Bounds on the spread of a π₁ hole in 2-chlorothiophene

2-Chlorothiophene, C₄H₃ClS, is the planar ring S–C(Cl)–CH–CH–CH, numbered 1 to 5 in that order, with Cl6 on C2. The ring atoms lie on a circle in the yz plane, with z pointing from its centre to S1 and numbers increasing from +z towards +y, and outside bonds are radial. It has S1–C2 = 1.73, C2–C3 = 1.39, C3–C4 = 1.42, C4–C5 = 1.38, C5–S1 = 1.72, C2–Cl6 = 1.72 and C–H = 1.09 Å. Ĥ is the Coulomb Hamiltonian of 8 π electrons (52 more are frozen) in 6 orbitals: π₁² π₂² π₃² π₄² of Hartree–Fock (RHF) in cc-pVDZ, and the 2 virtual π combinations closest to the STO-3G space. Its rounded integrals define a finite-basis problem, not the continuum one. Energies are in eV, with totals counted from E(RHF) = −1010.219 Eh. The Fock levels are π₁ −15.23, π₂ −13.18 (60% on Cl6), π₃ −9.62 (53% on S1), π₄ −8.88 (32% on C5), π₅ 5.39 (32% on C2) and π₆ 9.28 (39% on C4). Percentages are uncertified weights of orbitals on atoms and, below, of vectors in excitations i → a of the RHF determinant (only the largest are listed).

ψ is the lowest of 105 ¹A′ states (in Cs). An electron is suddenly removed from π₁. Bound the probability F(t) that the ion is left less than t above ψ, from k Lanczos steps on the normalized hole state. Their diagonal and off-diagonal elements a_k and b_k are fixed by its first 2k energy moments (ψ comes from an untimed, verified diagonalization). Bounds are rounded outwards. Widths are taken from the printed bounds; other table entries, intermediate steps and diagnostics use unrounded values.

The π₁ spin orbital has occupation 0.9912, and its hole spreads over 210 ²A″ states with mean a₁ = 15.390, against Koopmans' 15.23. The variance, b₁² = 2.676², is 24% π₃² → π₅, 18% π₂ π₄ → π₅ and 13% π₄² → π₅. By Cantelli, F(11) ≤ 2.676²/(2.676² + 4.390²) < 0.272 and F(23) ≥ 7.610²/(2.676² + 7.610²) ≈ 0.889.

With a₂ = 21.254 and b₂ = 5.709, the orthonormal polynomials at t = 17 are p₁ = 1.610/2.676 = 0.6016 and p₂ = (−4.254×0.6016 − 2.676)/5.709 = −0.9170. So a line at 17 can hold at most 1/(1 + 0.6016² + 0.9170²) ≈ 0.454. It does so when the Lanczos matrix is extended to 3×3 with the diagonal element 17 − 5.709×0.6016/(−0.9170) ≈ 20.7, which gives the rounded weights 0.5180 at 13.3, 0.4539 at 17 and 0.0281 at 27. By the Chebyshev–Markov–Stieltjes inequalities, its weight below t, without and with that line, encloses the true one: F(17) is in [0.517, 0.972]. No gap is needed.

The chain goes on with (a, b) = (28.8, 9.1), (32.9, 12.0), …, and 32 steps take 5 ms. The table bounds F(t), and its last row the most that any cell of a fine partition of the energy axis can hold:
t | k = 1 | k = 2 | k = 4 | k = 8 | k = 16 | k = 32
11 | [0, 0.272] | [0, 0.102] | [0, 0.020] | [0, 0.011] | [0, 0.003] | [0, 0.001]
13 | [0, 0.557] | [0, 0.405] | [0, 0.257] | [0, 0.203] | [0.001, 0.129] | [0.041, 0.042]
14 | [0, 0.788] | [0, 0.766] | [0.001, 0.752] | [0.015, 0.723] | [0.050, 0.687] | [0.641, 0.651]
15 | [0, 0.980] | [0.040, 0.936] | [0.284, 0.842] | [0.398, 0.796] | [0.561, 0.746] | [0.649, 0.651]
16 | [0.049, 1] | [0.297, 0.960] | [0.501, 0.890] | [0.582, 0.839] | [0.661, 0.781] | [0.746, 0.752]
17 | [0.265, 1] | [0.517, 0.972] | [0.605, 0.937] | [0.655, 0.896] | [0.696, 0.842] | [0.749, 0.759]
19 | [0.645, 1] | [0.728, 0.991] | [0.742, 0.986] | [0.775, 0.976] | [0.814, 0.965] | [0.865, 0.951]
23 | [0.889, 1] | [0.891, 1] | [0.932, 0.998] | [0.948, 0.995] | [0.960, 0.989] | [0.967, 0.983]
any one line | ≤ 1 | ≤ 0.92 | ≤ 0.77 | ≤ 0.72 | ≤ 0.64 | ≤ 0.61

Diagonalization (uncertified) finds the main lines 0.61 at 13.94 (58% π₁ hole), 0.069 at 15.53 (51% π₃ π₄ → π₅), 0.090 at 17.76 (33% π₃² → π₅) and 0.055 at 18.96 (38% π₂ π₄ → π₅). The widest interval left, at t = 19, is 0.04 eV from the line at 18.96. By k = 32, at least 39% of the π₁ hole is provably outside its strongest line.

For each hole, the same bounds on F at a window's two ends bound the weight in it:
hole | occupation | a₁ | b₁ | k | heaviest Ritz line | window | weight in it
π₁ | 0.991 | 15.39 | 2.68 | 32 | 0.608 at 13.94 | 12 to 16 | [0.745, 0.751]
π₂ | 0.994 | 13.28 | 2.35 | 32 | 0.774 at 12.44 | 10 to 14 | [0.905, 0.907]
π₃ | 0.986 | 9.91 | 2.73 | 32 | 0.950 at 9.33 | 7 to 11 | [0.951, 0.952]
π₄ | 0.964 | 9.54 | 2.68 | 32 | 0.934 at 8.90 | 7 to 11 | [0.935, 0.936]